Free energy of the attractive lattice gas on the maple-leaf lattice

The infinite maple-leaf lattice has sites A to F in each cell (x,y). The bonds are A–B, A–C, A–D, A–E(0,−1), A–F(0,−1), B–C, B–D(−1,0), B–E(−1,0), B–F(0,−1), C–D, C–E(−1,0), C–F, D–E, D–F, E–F and their translates, where a bare letter means cell 0. Each site holds n = 0 or 1 particles. The Boltzmann weight has a factor 2^(nᵢnⱼ) for each bond and (1/5)^nᵢ for each site. Z sums these weights on a box of N sites with free boundaries. Bound p = lim (ln Z)/N, which is −βf per site.

Bounds are rounded outwards (lower ones down, upper ones up). Gaps and percentages come from the printed numbers.

Give the states 0, 1 independent probabilities (1/3, 2/3) on every site. By Gibbs–Bogoliubov, p is at least any state's entropy plus its mean log weight, here 0.6365 + (10/9) ln 2 + (2/3) ln(1/5), so p ≥ 0.3337.

Order the sites by y, then x, then letter, and write the weight as a product of one factor W per site, which depends on that site and on a few earlier ones, its shield. Summing over the last site turns its W into a number R(shield), and so on backwards, so each site multiplies Z by between min R and max R. Moving a positive factor from some sites in one W to their translates in another leaves p unchanged, and can make R more even. Each site is numbered 0, and its shield 1, 2, … is the first k of its list, but always includes those before the semicolon, with which it interacts.
A: F(0,−1), E(0,−1); E(−1,0), D(−1,0), F(1,−1), E(1,−1), F(2,−1), F(−1,0), E(2,−1)
B: A, E(−1,0), D(−1,0), F(0,−1); F(1,−1), E(1,−1), F(−1,0), F(2,−1), E(2,−1)
C: B, A, E(−1,0); F(1,−1), E(1,−1), F(−1,0), F(2,−1), E(2,−1), F(−2,0)
D: C, A; F(1,−1), E(1,−1), F(2,−1), F(−1,0), E(−1,0), E(2,−1), F(3,−1)
E: D; F(1,−1), C, E(1,−1), F(2,−1), F(−1,0), E(−1,0), E(2,−1), F(3,−1)
F: E, D, C; F(−1,0), E(−1,0), F(2,−1), F(−2,0), F(1,−1), E(−2,0)

With nothing moved, only the sites that interact with site 0 matter.
A: W = 2^(n₀n₁ + n₀n₂) · (1/5)^n₀, so R(00) = 1 + 1/5 = 6/5, R(01) = R(10) = 1 + 2/5 = 7/5, R(11) = 1 + 4/5 = 9/5.
B: W = 2^(n₀n₁ + n₀n₂ + n₀n₃ + n₀n₄) · (1/5)^n₀, so R(0000) = 1 + 1/5 = 6/5, R(0001) = R(0010) = R(0100) = R(1000) = 1 + 2/5 = 7/5, R(0111) = R(1011) = R(1101) = R(1110) = 1 + 8/5 = 13/5, R(1111) = 1 + 16/5 = 21/5, and otherwise R = 9/5.
C: W = 2^(n₀n₁ + n₀n₂ + n₀n₃) · (1/5)^n₀, so R(000) = 1 + 1/5 = 6/5, R(001) = R(010) = R(100) = 1 + 2/5 = 7/5, R(011) = R(101) = R(110) = 1 + 4/5 = 9/5, R(111) = 1 + 8/5 = 13/5.
D: W = 2^(n₀n₁ + n₀n₂) · (1/5)^n₀, so R(00) = 1 + 1/5 = 6/5, R(01) = R(10) = 1 + 2/5 = 7/5, R(11) = 1 + 4/5 = 9/5.
E: W = 2^(n₀n₁) · (1/5)^n₀, so R(0) = 1 + 1/5 = 6/5, R(1) = 1 + 2/5 = 7/5.
F: W = 2^(n₀n₁ + n₀n₂ + n₀n₃) · (1/5)^n₀, so R(000) = 1 + 1/5 = 6/5, R(001) = R(010) = R(100) = 1 + 2/5 = 7/5, R(011) = R(101) = R(110) = 1 + 4/5 = 9/5, R(111) = 1 + 8/5 = 13/5.
Hence 6/5 × 6/5 × 6/5 × 6/5 × 6/5 × 6/5 ≤ e^(6p) ≤ 9/5 × 21/5 × 13/5 × 9/5 × 7/5 × 13/5, and 0.182 ≤ p ≤ 0.810.

At k = 1, move factors from 2 of A to 0 of E; 1 of A to 0 of F; 1 of B to 0 of A; 3 of B to 0 of D; 2 of B to 0 of E; 2 of C to 0 of A; 3 of C to 0 of E; 2 of D to 0 of A; 1 of D to 0 of C and 1 of E to 0 of D.
A: W = 2^(n₀n₁ + n₀n₂) · (1/5)^n₀ · (5/7)^(−n₀ + n₁ + n₂) · (4/3)^(2n₀), so R(00) = 1 + 112/225 = 337/225, R(01) = R(10) = 5/7 + 32/45 = 449/315, R(11) = 25/49 + 64/63 = 673/441.
B: W = 2^(n₀n₁ + n₀n₂ + n₀n₃ + n₀n₄) · (1/5)^n₀ · (5/7)^(n₁ + n₂ + n₃), so R(0000) = 6/5, R(0001) = 7/5, R(0010) = R(0100) = R(1000) = 1, R(0011) = R(0101) = R(1001) = 9/7, R(0110) = R(1010) = R(1100) = 25/49 + 20/49 = 45/49, R(0111) = R(1011) = R(1101) = 65/49, R(1110) = 325/343, R(1111) = 125/343 + 400/343 = 75/49.
C: W = 2^(n₀n₁ + n₀n₂ + n₀n₃) · (1/5)^n₀ · (3/4)^(−n₀ + n₂ + n₃), so R(000) = 1 + 4/15 = 19/15, R(001) = R(010) = 3/4 + 2/5 = 23/20, R(011) = 9/16 + 3/5 = 93/80, R(100) = 1 + 8/15 = 23/15, R(101) = R(110) = 3/4 + 4/5 = 31/20, R(111) = 9/16 + 6/5 = 141/80.
D: W = 2^(n₀n₁ + n₀n₂) · (1/5)^n₀ · (7/5)^n₀ · (3/4)^(−n₀ + n₁ + n₂), so R(00) = 1 + 28/75 = 103/75, R(01) = R(10) = 3/4 + 14/25 = 131/100, R(11) = 9/16 + 21/25 = 561/400.
E: W = 2^(n₀n₁) · (1/5)^n₀ · (7/5)^(2n₀) · (4/3)^(n₀ − n₁), so R(0) = 1 + 196/375 = 571/375, R(1) = 3/4 + 98/125 = 767/500.
F: W = 2^(n₀n₁ + n₀n₂ + n₀n₃) · (1/5)^n₀ · (7/5)^n₀, so R(000) = 1 + 7/25 = 32/25, R(001) = R(010) = R(100) = 1 + 14/25 = 39/25, R(011) = R(101) = R(110) = 1 + 28/25 = 53/25, R(111) = 1 + 56/25 = 81/25.
Hence 449/315 × 45/49 × 23/20 × 131/100 × 571/375 × 32/25 ≤ e^(6p) ≤ 673/441 × 75/49 × 141/80 × 561/400 × 767/500 × 81/25, and 0.224 ≤ p ≤ 0.560.

Next, arbitrary moved factors are optimized for each side separately, the lower one by a local search. The upper bound is then the Markov entropy decomposition, which replaces the entropy per site by that of a site given its shield. Gaps are relative to Δ = p − 0.3216, the gain over uniformly random states, which is 0.0519 at the midpoint of the best bounds.
k | shield states | p ≥ | p ≤ | gap/Δ | time
1 | 42 | 0.356 | 0.396 | 77% | 0.3 s
2 | 44 | 0.357 | 0.396 | 75% | 0.2 s
3 | 56 | 0.367 | 0.382 | 29% | 0.2 s
4 | 96 | 0.3720 | 0.3754 | 6.6% | 0.3 s
5 | 192 | 0.37312 | 0.37394 | 1.6% | 0.4 s
6 | 384 | 0.37333 | 0.37371 | 0.73% | 0.6 s
7 | 768 | 0.37342 | 0.37362 | 0.39% | 2 s
8 | 1,536 | 0.373487 | 0.373535 | 0.092% | 7 s
9 | 3,072 | 0.373499 | 0.373522 | 0.044% | 36 s

The Bethe approximation, 0.3659, lies 15% of Δ below the best lower bound. At k = 6, the upper bound is 0.810 with nothing moved, 0.4284 with one-site factors, 0.37461 with pairs, 0.37392 with triples and 0.37371 with four-site factors, as with all factors.

The local distribution that attains the k = 9 upper bound has, uncertified, ⟨nᵢnⱼ⟩ = 0.413 and ⟨nᵢ⟩ = 0.599, against 0.444 and 0.667 in the product state. With the weight (1/5)^(nᵢ) changed to w^(nᵢ), w = 20/101 gives p ≤ 0.367602 and w = 101/500 gives p ≤ 0.379516. As p is convex in ln w, with slope ⟨nᵢ⟩, chords to p ≥ 0.373499 prove 0.592 ≤ ⟨nᵢ⟩ ≤ 0.605, averaged over sites.